A sum of squares for spinless fermions on the complete bipartite graph of 3 + 3 sites

The c are fermion operators, and n = c†c. There are N particles. Enclose the lowest eigenvalue E₀ of
  H = 2n₁n₄ + 2n₁n₅ + 2n₁n₆ + 4n₂n₄ + 4n₂n₅ + 4n₂n₆ + 4n₃n₄ + 4n₃n₅ + 4n₃n₆ − (c†₁c₄ + c†₁c₅ + c†₁c₆ + 2c†₂c₄ + 2c†₂c₅ + 2c†₂c₆ + 2c†₃c₄ + 2c†₃c₅ + 2c†₃c₆ + h.c.); N = 4

Bounds are rounded outwards (lower ones down, upper ones up). Unless stated otherwise, percentages come from the rounded numbers as printed.

The aim is to write the energy as a constant plus squares A†A, whose means cannot be negative. H is unchanged by complex conjugation and the site permutations (4 5 6), (2 3) and (4 5). Average the ground state over the group that these generate, and write ≃ between operators that then have equal means. Then H ≃ −6c†₁c₄ − 24c†₂c₄ + 6n₁n₄ + 24n₂n₄. Take
  A₁ = 2c₁ + 6c₂ + 3c₃ − 2c₄ − 2c₅ − 2c₆ − 2n₃c₄ − 3n₃c₅ − 3n₃c₆ − 3n₅c₃ + 3n₆c₃
    A₁†A₁ = 4n₁ + 36n₂ + 9n₃ + 4n₄ + 4n₅ + 4n₆ + 12n₃n₄ + 12n₃n₅ + 48n₃n₆ − 18n₃n₅n₆ + (12c†₁c₂ + 6c†₁c₃ − 4c†₁c₄ − 4c†₁c₅ − 4c†₁c₆ + 18c†₂c₃ − 12c†₂c₄ − 12c†₂c₅ − 12c†₂c₆ − 6c†₃c₄ − 6c†₃c₅ − 6c†₃c₆ + 4c†₄c₅ + 4c†₄c₆ + 4c†₅c₆ − 4n₃c†₁c₄ − 6n₃c†₁c₅ − 6n₃c†₁c₆ − 12n₃c†₂c₄ − 18n₃c†₂c₅ − 18n₃c†₂c₆ + 16n₃c†₄c₅ + 16n₃c†₄c₆ + 21n₃c†₅c₆ − 6n₅c†₁c₃ − 18n₅c†₂c₃ + 6n₅c†₃c₄ + 6n₅c†₃c₆ + 6n₆c†₁c₃ + 18n₆c†₂c₃ − 6n₆c†₃c₄ − 6n₆c†₃c₅ + h.c.) ≃ 4n₁ + 45n₂ + 12n₄ + 36c†₁c₂ − 24c†₁c₄ + 36c†₂c₃ − 108c†₂c₄ + 24c†₄c₅ + 72n₂n₄ − 32n₂c†₁c₄ − 96n₂c†₃c₄ + 106n₂c†₄c₅ − 18n₂n₄n₅
  A₂ = 2c†₁ + 6c†₂ + 3c†₃ + 16c†₄ + 2c†₅ + 5c†₆ − 8n₃c†₄
    A₂†A₂ = 334 − 4n₁ − 36n₂ − 201n₃ − 256n₄ − 4n₅ − 25n₆ + 192n₃n₄ − (12c†₁c₂ + 6c†₁c₃ + 32c†₁c₄ + 4c†₁c₅ + 10c†₁c₆ + 18c†₂c₃ + 96c†₂c₄ + 12c†₂c₅ + 30c†₂c₆ + 24c†₃c₄ + 6c†₃c₅ + 15c†₃c₆ + 32c†₄c₅ + 80c†₄c₆ + 10c†₅c₆ − 16n₃c†₁c₄ − 48n₃c†₂c₄ − 16n₃c†₄c₅ − 40n₃c†₄c₆ + h.c.) ≃ 334 − 4n₁ − 237n₂ − 285n₄ − 36c†₁c₂ − 92c†₁c₄ − 36c†₂c₃ − 366c†₂c₄ − 244c†₄c₅ + 192n₂n₄ + 32n₂c†₁c₄ + 96n₂c†₃c₄ + 112n₂c†₄c₅
  A₃ = c†₁c†₅ (a Q condition, as squares of pairs c†c† are called)
    A₃†A₃ = 1 − n₁ − n₅ + n₁n₅ ≃ 1 − n₁ − n₄ + n₁n₄
  A₄ = c†₂c†₄ − c†₂c†₅ (a Q condition)
    A₄†A₄ = 2 − 2n₂ − n₄ − n₅ + n₂n₄ + n₂n₅ + (c†₄c₅ − n₂c†₄c₅ + h.c.) ≃ 2 − 2n₂ − 2n₄ + 2c†₄c₅ + 2n₂n₄ − 2n₂c†₄c₅
  (Σn − 4) ≃ −4 + n₁ + 2n₂ + 3n₄, whose mean is 0
Let W = A₁†A₁ + A₂†A₂ + 120A₃†A₃ + 108A₄†A₄ + 204(Σn − 4), and compare it with the energy term by term:
operator | coefficient in W | in 20H
c†₁c₄ | −24 − 92 = −116 | −120
c†₂c₄ | −108 − 366 = −474 | −480
n₁n₄ | 120 | 120
n₂n₄ | 72 + 192 + 108·2 = 480 | 480
n₁ | 4 − 4 + 120·(−1) + 204 = 84 | 0
c†₁c₂ | 36 − 36 = 0 | 0
n₂c†₁c₄ | −32 + 32 = 0 | 0
n₂ | 45 − 237 + 108·(−2) + 204·2 = 0 | 0
n₂c†₃c₄ | −96 + 96 = 0 | 0
c†₂c₃ | 36 − 36 = 0 | 0
n₄ | 12 − 285 + 120·(−1) + 108·(−2) + 204·3 = 3 | 0
c†₄c₅ | 24 − 244 + 108·2 = −4 | 0
n₂c†₄c₅ | 106 + 112 + 108·(−2) = 2 | 0
n₂n₄n₅ | −18 | 0
1 | 334 + 120 + 108·2 + 204·(−4) = −146 | 0
So 20H ≃ W + 146 − 84n₁ − 3n₄ − 4c†₁c₄ − 6c†₂c₄ + 4c†₄c₅ − 2n₂c†₄c₅ + 18n₂n₄n₅. As ⟨W⟩ ≥ 0 and products of n's have means in [0, 1] and the other terms in [−½, ½], E₀ ≥ (146 − 84 − 3 − 2 − 3 − 2 − 1)/20 = 2.55.

For an upper bound, take the state (unnormalized; a ket lists its sites' occupations, and its own creation operators stand in the order of those sites):
  |110110⟩ − |110101⟩ + |110011⟩ + |101110⟩ − |101101⟩ + |101011⟩ + 4|100111⟩ on sites 1, 2, 3, 4, 5 and 6, with ⟨c†₁c₄⟩ = ⟨c†₁c₅⟩ = ⟨c†₁c₆⟩ = 0, ⟨c†₂c₄⟩ = ⟨c†₂c₅⟩ = ⟨c†₂c₆⟩ = ⟨c†₃c₄⟩ = ⟨c†₃c₅⟩ = ⟨c†₃c₆⟩ = 2/11, ⟨n₁n₄⟩ = ⟨n₁n₅⟩ = ⟨n₁n₆⟩ = 10/11, ⟨n₂n₄⟩ = ⟨n₂n₅⟩ = ⟨n₂n₆⟩ = ⟨n₃n₄⟩ = ⟨n₃n₅⟩ = ⟨n₃n₆⟩ = 1/11
This gives −24·(2/11) = −48/11 from the hopping and 6·(10/11) + 24·(1/11) = 84/11 from the interaction. So ⟨H⟩ = 36/11 ≤ 3.2728.

Hence 2.55 ≤ E₀ ≤ 3.2728, a gap of 17% of the energy that the trial state gains by hopping (4.364). Numerically (uncertified) E₀ ≈ 3.1724, so the lower bound has 86% of the slack. Of the unrounded lower bound's slack in the ground state, in shares rounded to add up, the squares in turn hold 19%, 13%, 0%, 0%, and the leftover terms 68%.